The hyperfine ground state of a trapped electron with 30 nuclei

A spin 1/2, S₁, has H = Σ A S₁·I (model values, MHz) with 6 × ³⁵Cl (I = 3/2, A = 30), 8 × ³⁹K (I = 3/2, A = 20), 8 × ²³Na (I = 3/2, A = 6) and 8 × ²³Na (I = 3/2, A = 4). Bound the lowest energy E₀.

Bounds are rounded outwards (lower ones down, upper ones up), term by term in the sums for δ. Errors come from the printed bounds.

E₀ is at least the sum of the minima of H's parts, and for spins a ≤ b a dot product lies between −a(b+1) and ab. Nucleus by nucleus, E₀ ≥ −6×30×(1/2)×(3/2 + 1) − 8×20×(1/2)×(3/2 + 1) − 8×6×(1/2)×(3/2 + 1) − 8×4×(1/2)×(3/2 + 1) = −525.

Call the groups' total spins S₂ to S₅. A star of bonds has no sign problem, so by Perron–Frobenius the ground state has each at its largest size, K = 6×3/2 = 9 for S₂, 8×3/2 = 12 for S₃, 8×3/2 = 12 for S₄ and 8×3/2 = 12 for S₅. Lieb–Mattis gives its total spin, S = |9 + 12 + 12 + 12 − 1/2| = 89/2. The collinear state gives E₀ ≤ −(1/2)×(30×9 + 20×12 + 6×12 + 4×12) = −315, and group by group E₀ ≥ −30×(1/2)×(9 + 1) − 20×(1/2)×(12 + 1) − 6×(1/2)×(12 + 1) − 4×(1/2)×(12 + 1) = −345.

Slice the couplings into nested layers, each with one coupling to a sum of spins S(…):
  10 S₁·S₂ ≥ −10×(1/2)×(9 + 1) = −50
  14 S₁·S(2,3) ≥ −14×(1/2)×(21 + 1) = −154
  2 S₁·S(2,3,4) ≥ −2×(1/2)×(33 + 1) = −34
  4 S₁·S(2,3,4,5) ≥ −4×(1/2)×(45 + 1) = −92
So E₀ ≥ −330.

For spin 1/2 and A > 0 the ground state has every group up and the central spin down, mixed with single flip-flops. Its energy is −ΣAK/2 − δ, where the secular equation reads δ = Σ A²K/(2ΣAK + 2δ − A). Here 2ΣAK = 1260 and A²K = 30²×9 = 8100, 20²×12 = 4800, 6²×12 = 432, 4²×12 = 192. The right side falls with δ, so upper and lower bounds alternate, starting from half the largest A:
  δ ≤ 15 gives δ ≥ 8100/1260 + 4800/1270 + 432/1284 + 192/1286 ≥ 6.42 + 3.77 + 0.33 + 0.14 = 10.66
  δ ≥ 10.66 gives δ ≤ 8100/1251.32 + 4800/1261.32 + 432/1275.32 + 192/1277.32 ≤ 6.48 + 3.81 + 0.34 + 0.16 = 10.79
  δ ≤ 10.79 gives δ ≥ 8100/1251.58 + 4800/1261.58 + 432/1275.58 + 192/1277.58 ≥ 6.471 + 3.804 + 0.338 + 0.15 = 10.763
  δ ≥ 10.763 gives δ ≤ 8100/1251.526 + 4800/1261.526 + 432/1275.526 + 192/1277.526 ≤ 6.473 + 3.805 + 0.339 + 0.151 = 10.768
So E₀ ≥ −(1260/4 + 10.768) = −325.768, and E₀ ≤ −325.763.

From above, couple spins of sizes a and b to c (a ⊗ b → c), step by step. In a coupled state Sᵢ acts as gᵢS(X) (projection theorem), with g = 1 at first. Joining X to Y adds the energy G times the product S(X)·S(Y), where G = Σ A gᵢgⱼ over the bonds between them:
  Align S(2,3) to 21: g = 3/7 for spin 9 and 4/7 for spin 12.
  Align S(4,5) to 24: g = 1/2.
  S₁ with S(2,3), 1/2 ⊗ 21 → 41/2: product (440.75 − 0.75 − 462)/2 = −11, G = 30×(3/7) + 20×(4/7) = 170/7, energy −1870/7; g scales by (0.75 − 11)/440.75 = −1/43 and 44/43.
  S(1,2,3) with S(4,5), 41/2 ⊗ 24 → 89/2: product (2024.75 − 440.75 − 600)/2 = 492, G = 6×(−1/43)×(1/2) + 4×(−1/43)×(1/2) = −5/43, energy −2460/43.
So E₀ ≤ −1870/7 − 2460/43 < −324.35, with S = 89/2.

Diagonalizing 5 states certifies −325.7660 ≤ E₀ ≤ −325.7659 MHz. Measured from the upper end, and relative to the 10.7659 that it gains below the collinear state, the errors are 1851% for nuclei, 179% for groups, 39% for layers, 0.020% for δ's lower bound on E₀ and 13% for the coupled state. At total Sᶻ = 89/2, ⟨Sᶻ⟩ ≈ −0.483 for S₁, 8.990 for S₂, 11.994 for S₃, 11.999 for S₄ and 12.000 for S₅.